Effective mass along ∇x from the ground state's density, in a simple cubic lattice with space group Pa3̄

In the infinite continuum, H = −∇² + (∇²√ρ)/√ρ has ground state √ρ, where

ρ = 1 − 0.4 C₁
C₁ = cos 2x sin 2y sin z + cyclic

For small k along ∇x the lowest band is φ|k|². Bound φ = m/m*, which is also a mean-field condensate's superfluid fraction at this density. “+ cyclic” adds the two images, under x → y → z → x, of all the terms before it in its sum.

Bounds are rounded outwards (lower ones down, upper ones up). Percentages come from the printed numbers.

For periodic u, the state √ρ exp(iκ(x + u)) has energy κ²J, where J = ⟨ρ|∇(x + u)|²⟩ is a mean over the cell. The best u is exact to order κ², so φ = min J. Subdividing the cell proves 0.44 ≤ ρ ≤ 1.56, so φ ≥ 0.44. By Cauchy–Schwarz, any conserved current also gives a lower bound. A uniform one gives φ ≥ 1/⟨1/ρ⟩ ≥ 0.93, and straight streamlines (Leggett) the mean of each line's harmonic mean, φ ≥ 0.93. At fixed x, ρ averages to 1, so no u(x) improves on φ ≤ 1.

Any u has a residual r = ∇·ρ∇(x + u), and correcting it would lower J by exactly ⟨r (−∇·ρ∇)⁻¹ r⟩. Replacing ρ there by its extremes puts the minimum between J − R/0.44 and J − R/1.56, where R = ⟨r (−∇²)⁻¹ r⟩. These 30 waves are needed, with −∇²f = tf:

wave | t | mean square
f₁ = sin 2x sin 2y sin z | 9 | 1/8
f₂ = cos 2x sin y cos 2z | 9 | 1/8
f₃ = cos x cos 2y sin 2z | 9 | 1/8
f₄ = cos y sin z | 2 | 1/4
f₅ = sin 2x | 4 | 1/2
f₆ = cos 3y sin z | 10 | 1/4
f₇ = cos y sin 3z | 10 | 1/4
f₈ = sin 4x | 16 | 1/2
f₉ = cos 4x cos y sin z | 18 | 1/8
f₁₀ = cos x sin 4y cos z | 18 | 1/8
f₁₁ = sin x sin y sin 4z | 18 | 1/8
f₁₂ = cos 3y sin 3z | 18 | 1/4
f₁₃ = sin 4x cos 2y | 20 | 1/4
f₁₄ = sin 4x cos 2z | 20 | 1/4
f₁₅ = sin 2x cos 4y | 20 | 1/4
f₁₆ = sin 2x cos 4z | 20 | 1/4
f₁₇ = cos 4x cos 3y sin z | 26 | 1/8
f₁₈ = cos 4x cos y sin 3z | 26 | 1/8
f₁₉ = cos 3x sin 4y cos z | 26 | 1/8
f₂₀ = sin 3x sin y sin 4z | 26 | 1/8
f₂₁ = cos x sin 4y cos 3z | 26 | 1/8
f₂₂ = sin x sin 3y sin 4z | 26 | 1/8
f₂₃ = sin 4x cos 4y | 32 | 1/4
f₂₄ = sin 4x cos 4z | 32 | 1/4
f₂₅ = cos 4x cos 3y sin 3z | 34 | 1/8
f₂₆ = cos 3x sin 4y cos 3z | 34 | 1/8
f₂₇ = sin 3x sin 3y sin 4z | 34 | 1/8
f₂₈ = sin 4x cos 4y cos 2z | 36 | 1/8
f₂₉ = sin 4x cos 2y cos 4z | 36 | 1/8
f₃₀ = sin 2x cos 4y cos 4z | 36 | 1/8

∇x·∇C₁ = −2 f₁ + 2 f₂ + f₃. So u = 0 has r = 0.8 f₁ − 0.8 f₂ − 0.4 f₃ and R = 0.8²×(1/8)/9 + 0.8²×(1/8)/9 + 0.4²×(1/8)/9 ≈ 0.02000, giving 0.954 ≤ φ ≤ 0.988. Next vary u in f₁, f₂ and f₃.

−∇·(C₁∇f₁) = −(1/8) f₄ + (5/8) f₆ + (5/8) f₇ + f₈ + (9/8) f₉ + (9/8) f₁₀ − (9/8) f₁₂ − (5/4) f₁₄ − (13/8) f₁₇ − (13/8) f₁₈ − (13/8) f₁₉ − (13/8) f₂₁ − 2 f₂₃ + (17/8) f₂₅ + (17/8) f₂₆ + (9/4) f₂₈
−∇·(C₁∇f₂) = −(1/8) f₄ + (5/8) f₆ + (5/8) f₇ + f₈ − (9/8) f₉ + (9/8) f₁₁ − (9/8) f₁₂ − (5/4) f₁₃ + (13/8) f₁₇ + (13/8) f₁₈ − (13/8) f₂₀ − (13/8) f₂₂ + 2 f₂₄ − (17/8) f₂₅ + (17/8) f₂₇ − (9/4) f₂₉
−∇·(C₁∇f₃) = (1/4) f₅ + (9/8) f₁₀ − (9/8) f₁₁ + (5/4) f₁₅ − (5/4) f₁₆ + (13/8) f₁₉ − (13/8) f₂₀ − (13/8) f₂₁ + (13/8) f₂₂ − (17/8) f₂₆ + (17/8) f₂₇ − (9/4) f₃₀

With coefficients c₁, c₂ and c₃, J = 1 − 0.2 c₁ + 0.2 c₂ + 0.1 c₃ + 1.125 c₁² + 1.125 c₂² + 1.125 c₃². Near its minimum, u = 0.089 f₁ − 0.089 f₂ − 0.044 f₃ has J ≈ 0.98000 and
r = −0.001 f₁ + 0.001 f₂ − 0.004 f₃ − 0.0044 f₅ + 0.0801 f₉ + 0.02025 f₁₀ − 0.02025 f₁₁ + 0.0445 f₁₃ − 0.0445 f₁₄ − 0.022 f₁₅ + 0.022 f₁₆ − 0.1157 f₁₇ − 0.1157 f₁₈ − 0.08645 f₁₉ + 0.08645 f₂₀ − 0.02925 f₂₁ + 0.02925 f₂₂ − 0.0712 f₂₃ − 0.0712 f₂₄ + 0.1513 f₂₅ + 0.11305 f₂₆ − 0.11305 f₂₇ + 0.0801 f₂₈ + 0.0801 f₂₉ + 0.0396 f₃₀.
Then R ≈ 0.000631 (its largest parts being 13% from f₂₅, 10% from f₁₇ and 10% from f₁₈), so 0.9785 ≤ φ ≤ 0.9796. The best u has the symmetry of ∇x·∇ρ, and all such waves up to a cutoff give:

symmetrized waves in u | J ≤ | φ ≥ | φ ≤ | width/(1 − φ) | time
16 with t ≤ 9 | 0.9800 | 0.9785 | 0.9796 | 5.3% | 1 ms
38 with t ≤ 17 | 0.9800 | 0.9785 | 0.9796 | 5.3% | 1 ms
86 with t ≤ 29 | 0.97967 | 0.97892 | 0.97946 | 2.6% | 6 ms
193 with t ≤ 51 | 0.979336 | 0.979286 | 0.979322 | 0.17% | 8 ms
372 with t ≤ 80 | 0.9793131 | 0.9793094 | 0.9793121 | 0.013% | 17 ms

So 1.0211249 ≤ m*/m ≤ 1.0211278. Second order in ρ − 1 gives 1 − 0.02000, which is provably too high, by about 3.3% of 1 − φ.

Changing the modulation gives:

ρ | second order | certified φ
1 − 0.2 C₁ | 0.9950 | [0.9949, 0.9950]